Two-electron density-matrix bounds for HPSi⁺, (7e, 7o)

The model geometry is Cs, with these bond lengths in Å: Si–P 2.05; P–H 1.50. Angle: H–P–Si 63°. H is the Coulomb Hamiltonian of 7 electrons in the 7 natural orbitals of a ²A″ CASSCF/cc-pVDZ solution, with 11 inner orbitals (9 a′, 2 a″) kept full. This finite model is defined by its integrals in double precision, and its lower bounds say nothing about the continuum.

Orbitals (Cs labels; main atomic weights):
1 (a′): on P; P 3s 81%
2 (a′): σ(P–H); P 3p 42%, H 1s 42%
3 (a′): on Si; Si 3s 73%, Si 3p 25%
4 (a″): π(Si–P); P 3p 76%, Si 3p 22%
5 (a″): π*(Si–P); Si 3p 70%, P 3p 17%, non-valence 13%
6 (a′): Si 3p
7 (a′): σ*(P–H); P 3p 47%, H 1s 46%

The determinant Φ with occupations |2221000⟩ and unpaired spins up lies at −629.8963 hartree. E is H's lowest doublet eigenvalue, in millihartree (mEh) from there, and −E will be called the correlation energy. How closely does each positivity condition bound E, and what does it forbid?

Energy bounds are rounded outwards (lower ones down, upper ones up). The gaps and percentages that follow come from the printed numbers, and are rounded down where marked ≥.

⟨H⟩ is linear in the one- and two-electron density matrices (the moments), so its minimum under conditions that every state obeys is a lower bound, here certified in interval arithmetic. The minimizing moments are called the optimum. With annihilators a, occupations n = a†a and their total N, ⟨B†B⟩ ≥ 0 for any linear combination B of monomials aa (D), a†a† (Q) or a†a (G). For aaa (T1) or a†aa (T2), the three-electron terms cancel in ⟨B†B + BB†⟩ ≥ 0. With S_z = S = 1/2, the sum rules are ⟨X(N↑ − 4)⟩ = ⟨X(N↓ − 3)⟩ = ⟨XS₊⟩ = 0 for X = 1 or a†a. They fix 6 ↑↑, 12 ↑↓ and 3 ↓↓ electron pairs, and 3, 12 and 6 hole pairs. The 923 distinct moments fill blocks of these sizes.
operators | A′ | A″
D, Q, ΔS_z = 0 | 29 | 20
D, Q, ΔS_z = ±1 | 11 | 10
G, ΔS_z = 0 | 58 | 40
G, ΔS_z = ±1 | 29 | 20
T1, ΔS_z = ±1/2 | 75 | 72
T1, ΔS_z = ±3/2 | 15 | 20
T2, ΔS_z = ±1/2 | 260 | 230
T2, ΔS_z = ±3/2 | 75 | 72

H couples Φ by V = 95 mEh to a function with occupations |2201020⟩ that lies Δ = 559 above it, so those two alone reach about Δ/2 − √(V² + Δ²/4) = −16. Full CI (380 ²A″ functions) gives a state Ψ with the leading weights |2221000⟩ 0.933, |2201020⟩ 0.022, |2201200⟩ 0.021, |2021002⟩ 0.012, |2202100⟩ 0.0042, |2120110⟩ 0.0010 and occupations 1.994, 1.970, 1.903, 1.003, 0.050, 0.048, 0.031. Ψ proves E ≤ −52.7675 and is numerically exact, so a lower bound's gap to that is its own slack. Among cheaper upper bounds, CISD (83 functions) gives −51.10, CISDT (224 functions) gives −51.47 and CISDTQ (345 functions) gives −52.7638, with excitations counted by orbital occupations.

In the ladder, Pauli caps each spin orbital at one electron. An eigenvalue is the least value of a condition's mean square over B with coefficients of norm 1, and the last column has those below −10⁻⁵ of the next two conditions, at each optimum.
conditions | E ≥ | gap | gap over −E | seconds | eigenvalues
D | −2170 | 2117.2325 | 4012% | 0.3 | Q −2.4, G −8.7
D+Pauli | −1447 | 1394.2325 | 2642% | 0.3 | Q −0.99, G −3.6
DQ | −291 | 238.2325 | 451% | 0.3 | G −1.5, T1 −0.46
DG | −67.45 | 14.6825 | 28% | 0.4 | Q −0.021, T1 −0.027
DQG | −61.67 | 8.9025 | 17% | 0.5 | T1 −0.016, T2 −0.021
DQG+T1 | −55.03 | 2.2625 | 4.3% | 0.9 | T2 −0.0036
DQG+T2 | −52.9634 | 0.1959 | 0.37% | 6.4 | T1 −0.00018
DQG+T1+T2 | −52.9483 | 0.1808 | 0.34% | 7.0 | –

D alone lets orbital 3 [on Si] hold 3.39 electrons, and Pauli closes 34% of the D gap.

The D+Pauli optimum violates Q, for example on orbital 3 [on Si]. For B = a†₃↑a†₃↓, B†B = (1−n₃↑)(1−n₃↓) = 1 − n₃↑ − n₃↓ + n₃↑n₃↓ has the mean 0.048 in Ψ, but −0.963 in that optimum. In all, Q closes 83% of the D+Pauli gap. Imposing this inequality alone gives E ≥ −1264, or 16% of the gain from Q.

The DQ optimum violates G, for example on orbitals 2 [σ(P–H)] and 3 [on Si]. For B = a†₂↑a₃↓, B†B = (1−n₂↑)n₃↓ = n₃↓ − n₂↑n₃↓ has the mean 0.014 in Ψ, but −0.234 in that optimum. In all, G closes 96% of the DQ gap. Imposing this inequality alone gains next to nothing. All of G on these 2 orbitals gains next to nothing.

The DG optimum violates Q, for example on orbitals 1 [on P], 2 [σ(P–H)] and 7 [σ*(P–H)]. Take B₁ = a†₇↑a†₇↓, B₂ = a†₂↑a†₂↓ and B₃ = a†₁↑a†₁↓.
rounded mean of | Ψ | DG
B₁†B₁ = (1−n₇↑)(1−n₇↓) = 1 − n₇↑ − n₇↓ + n₇↑n₇↓ | 0.983 | 0.977
B₂†B₂ = (1−n₂↑)(1−n₂↓) = 1 − n₂↑ − n₂↓ + n₂↑n₂↓ | 0.013 | 0.016
B₃†B₃ = (1−n₁↑)(1−n₁↓) = 1 − n₁↑ − n₁↓ + n₁↑n₁↓ | 0.002 | 0.006
B₁†B₂ = a₇↓a₇↑a†₂↑a†₂↓ = a†₂↑a†₂↓a₇↓a₇↑ | −0.110 | −0.125
B₁†B₃ = a₇↓a₇↑a†₁↑a†₁↓ = a†₁↑a†₁↓a₇↓a₇↑ | −0.027 | −0.066
B₂†B₃ = a₂↓a₂↑a†₁↑a†₁↓ = a†₁↑a†₁↓a₂↓a₂↑ | 0.003 | −0.001
For B = B₁ + 4B₂ + 4B₃, the last column gives ⟨B†B⟩ = 0.977 + 16×0.016 + 16×0.006 − 8×0.125 − 8×0.066 − 32×0.001 = −0.231, against 0.223 in Ψ. In all, Q closes 39% of the DG gap. Imposing this 3×3 block alone gives E ≥ −66.68, or 13% of the gain from Q. All of Q on these 3 orbitals gives E ≥ −66.49, or 17% of that gain.

The DQG optimum violates T1, for example on orbitals 2 [σ(P–H)], 3 [on Si], 4 [π(Si–P)], 5 [π*(Si–P)] and 6 [Si 3p]. Take B₁ = a₄↑a₃↑a₂↑ and B₂ = a₆↑a₅↑a₃↑ (braces are anticommutators).
rounded mean of | Ψ | DQG
{B₁†, B₁} = n₂↑n₃↑n₄↑ + (1−n₂↑)(1−n₃↑)(1−n₄↑) = 1 − n₂↑ − n₃↑ − n₄↑ + n₂↑n₃↑ + n₂↑n₄↑ + n₃↑n₄↑ | 0.936 | 0.945
{B₂†, B₂} = n₃↑n₅↑n₆↑ + (1−n₃↑)(1−n₅↑)(1−n₆↑) | 0.001 | −0.002
{B₁†, B₂} = −[n₃↑ + (1−n₃↑)]a†₂↑a†₄↑a₆↑a₅↑ = −a†₂↑a†₄↑a₆↑a₅↑ | 0.020 | 0.069
The last column's −0.002 for B₂ is already impossible, and the cross term makes it worse. For B = B₁ − 8B₂, ⟨B†B + BB†⟩ = 0.945 − 64×0.002 − 16×0.069 = −0.287, against 0.680 in Ψ. In all, T1 closes 75% of the DQG gap. Imposing this 2×2 block alone gives E ≥ −61.20, or 7.1% of the gain from T1. All of T1 on these 5 orbitals gives E ≥ −58.55, or 47% of that gain.

The DQG optimum violates T2, for example on orbitals 2 [σ(P–H)], 3 [on Si] and 6 [Si 3p]. Take B₁ = a†₆↑a₃↓a₂↓ and B₂ = a†₃↑a₆↓a₂↓.
rounded mean of | Ψ | DQG
{B₁†, B₁} = n₂↓n₃↓(1−n₆↑) + (1−n₂↓)(1−n₃↓)n₆↑ = n₆↑ + n₂↓n₃↓ − n₂↓n₆↑ − n₃↓n₆↑ | 0.937 | 0.950
{B₂†, B₂} = n₂↓(1−n₃↑)n₆↓ + (1−n₂↓)n₃↑(1−n₆↓) | 0.034 | 0.017
{B₁†, B₂} = −[n₂↓ + (1−n₂↓)]a†₃↑a†₃↓a₆↓a₆↑ = −a†₃↑a†₃↓a₆↓a₆↑ | 0.144 | 0.152
In the last column the cross term's size exceeds the Cauchy–Schwarz limit √(0.950×0.017) = 0.127. For B = B₁ − 5B₂, ⟨B†B + BB†⟩ = 0.950 + 25×0.017 − 10×0.152 = −0.145, against 0.347 in Ψ. In all, T2 closes 98% of the DQG gap. Imposing this 2×2 block alone gives E ≥ −61.61, or 0.7% of the gain from T2. All of T2 on these 3 orbitals gives E ≥ −61.29, or 4.4% of that gain.

The DQG+T1 optimum violates T2, for example on orbitals 1 [on P], 6 [Si 3p] and 7 [σ*(P–H)]. Take B₁ = a†₁↓a₇↑a₆↑ and B₂ = a†₁↓a₆↑a₁↑.
rounded mean of | Ψ | DQG+T1
{B₁†, B₁} = (1−n₁↓)n₆↑n₇↑ + n₁↓(1−n₆↑)(1−n₇↑) = n₁↓ − n₁↓n₆↑ − n₁↓n₇↑ + n₆↑n₇↑ | 0.95962 | 0.95972
{B₂†, B₂} = n₁↑(1−n₁↓)n₆↑ + (1−n₁↑)n₁↓(1−n₆↑) | 0.00034 | 0.00004
{B₁†, B₂} = −[(1−n₁↓)n₆↑ − n₁↓(1−n₆↑)]a†₇↑a₁↑ = (n₁↓ − n₆↑)a†₇↑a₁↑ | −0.01311 | −0.01412
In the last column the cross term's size exceeds the Cauchy–Schwarz limit √(0.95972×0.00004) = 0.00620. For B = B₁ + 44B₂, ⟨B†B + BB†⟩ = 0.95972 + 1936×0.00004 − 88×0.01412 = −0.20540, against 0.46418 in Ψ. In all, T2 closes 92% of the DQG+T1 gap. Imposing this 2×2 block alone gains next to nothing. All of T2 on these 3 orbitals gains next to nothing.

The optima's moments, here and above, are uncertified. In this selection, n with no arrow counts both spins.
rounded mean of | Ψ | DQG+T1+T2 | DQG+T1 | DQG | DQ
n₁ | 1.994 | 1.994 | 1.993 | 1.987 | 1.470
n₂ | 1.970 | 1.970 | 1.967 | 1.960 | 1.281
n₃ | 1.903 | 1.903 | 1.896 | 1.893 | 1.050
n₄ | 1.003 | 1.003 | 1.007 | 1.002 | 1.081
n₅ | 0.050 | 0.050 | 0.052 | 0.059 | 0.825
n₆ | 0.048 | 0.049 | 0.051 | 0.062 | 0.784
n₇ | 0.031 | 0.031 | 0.034 | 0.036 | 0.509
a†₆↑a†₆↓a₃↓a₃↑ | −0.144 | −0.145 | −0.145 | −0.152 | −0.019
a†₅↑a†₅↓a₃↓a₃↑ | −0.142 | −0.142 | −0.142 | −0.147 | −0.018
a†₇↑a†₇↓a₂↓a₂↑ | −0.110 | −0.110 | −0.112 | −0.116 | −0.075

So −52.9483 ≤ E ≤ −52.7675. CISD provably holds at least 51.10/61.67 ≥ 82.8% of the correlation energy by DQG, and 51.10/52.9483 ≥ 96.5% by DQG+T1+T2.